Delsarte–Yudin bounds for 48 particles on the sphere S² with the harmonic contact repulsion max(0, 1 − r/1.1)²

N = 48 classical particles lie on the unit sphere in ℝ³, and r is the chord between two. The energy E sums max(0, 1 − r/1.1)² over all 1128 pairs, and E₀ is its minimum. Particles may coincide.

Bounds are rounded outwards (lower ones down, upper ones up). Gaps and the slack on the trial come from the printed bounds.

Write max(0, 1 − r/1.1)² as f(t), with t = x·y = 1 − r²/2. The zonal polynomials of S² are P₁ = t, P₂ = (3t² − 1)/2, P₃ = (5t³ − 3t)/2, P₄ = (35t⁴ − 30t² + 3)/8, P₅ = (63t⁵ − 70t³ + 15t)/8, … By the addition theorem, each structure factor S_k = 1 + (1/24) Σ_pairs P_k(t) is a sum of squares. For h = Σ c_k P_k,
E = 1152 c₀ − 24 h(1) + Σ_pairs (f − h) + 24 Σ_(k≥1) c_k S_k,
so E₀ ≥ 1152 c₀ − 24 h(1) if h ≤ f and c₁, c₂, … ≥ 0. Numerically f = 0.0504 + 0.133 P₁ + 0.170 P₂ + 0.159 P₃ + 0.118 P₄ + 0.0720 P₅ + 0.0403 P₆ + 0.0267 P₇ + 0.0239 P₈ + … No coefficient with 1 ≤ k ≤ 20 is below −10⁻⁵.

Linear programs find h, and interval arithmetic proves h ≤ f. The dual optimum (uncertified) gives a particle w partners at each contact point t, and its first negative S_k shows the least degree worth trying next. Up to degree 2 nothing beats h = 0 noticeably.
degree | t (w) with w ≥ 0.01 | f(t) | lower bound | next S_k ≤ −0.002 (k ≤ 30) | seconds
3 | −0.587 (23.4), 0.542 (23.6) | 0, 0.017 | 9.5 | S₄ = −17 | 0.02
4 | −1 (5.2), −0.308 (24), 0.65 (17.8) | 0, 0, 0.057 | 24.5 | S₅ = −17 | 0.02
5 | −0.781 (13), −0.027 (20.8), 0.731 (13.3) | 0, 0, 0.111 | 35.26 | S₆ = −13 | 0.03
7 | −1 (2.1), −0.698 (11.4), −0.123 (15.1), 0.464 (12.2), 0.848 (6.2) | 0, 0, 0, 0.003, 0.249 | 38.184 | S₉ = −12 | 0.04
9 | −0.911 (5.4), −0.563 (10.9), −0.051 (13), 0.466 (11.2), 0.842 (6.5) | 0, 0, 0, 0.004, 0.239 | 38.266 | S₁₀ = −6.6 | 0.08
12 | −0.954 (2.9), …, 0.045 (11), 0.482 (9.5), 0.779 (3.3), 0.871 (3.6) | 0, …, 0, 0.006, 0.157, 0.29 | 38.691 | S₁₄ = −6.5 | 0.07
30 | −0.992 (1.2), …, 0.463 (8.3), 0.619 (1.5), 0.775 (2.7), 0.868 (3.9) | 0, …, 0.003, 0.043, 0.152, 0.284 | 38.7907 | – | 0.1

The best of 300 descents has, numerically, the point group O and 2 kinds of site (24 + 24), with t from −0.994 to 0.870. Its S_k start 0, 0, 0, 0.00028, 0, 1.7×10⁻⁵, 0, 0.016. Its verified energy gives 38.7907 ≤ E₀ ≤ 38.8852. Random positions average 56.87, so the correlation energy (the amount that the upper bound saves) is 17.98. Relative to the correlation energy, the gap is 163% at degree 3, 80% at 4, 20% at 5, 3.9% at 7, 3.4% at 9, 1.1% at 12 and 0.53% at 30.

A short certificate is exactly
h = 0.04609 + 0.1219 P₁ + 0.1552 P₂ + 0.1406 P₃ + 0.0954 P₄ + 0.0469 P₅ + 0.0147 P₆ + 0.002 P₇,
with h ≤ f proved on 21 subintervals. It has h(1) = 0.62279 against f(1) = 1, so E₀ ≥ 38.148. Its slack on the trial is 0.737. From unrounded values, the S_k supply 0.1% of that. The table shares out the rest, assigning the trial's pairs to the nearest local minimum of f − h.
t | P₁, P₂, P₃, P₄, P₅, P₆, P₇ | f | h | pairs | share of slack
−1 | −1, 1, −1, 1, −1, 1, −1 | 0 | −0.00001 | 72 | 1.0%
−0.722 | −0.722, 0.282, 0.142, −0.391, 0.394, −0.196, −0.075 | 0 | −0.00002 | 228 | 3.3%
−0.122 | −0.122, −0.478, 0.178, 0.32, −0.213, −0.219, 0.232 | 0 | −0.00003 | 408 | 27.2%
0.464 | 0.464, −0.177, −0.446, −0.23, 0.165, 0.332, 0.144 | 0.00345 | 0.00345 | 276 | 54.3%
0.848 | 0.848, 0.579, 0.253, −0.059, −0.292, −0.405, −0.388 | 0.24876 | 0.24866 | 144 | 14.1%

The same h gives E₀ ≥ 0.023045N² − 0.311395N for every N.
N | lower | upper
46 | 34.439 | 35.077
47 | 36.270 | 36.980
48 | 38.148 | 38.8852
49 | 40.072 | 40.918
50 | 42.042 | 42.959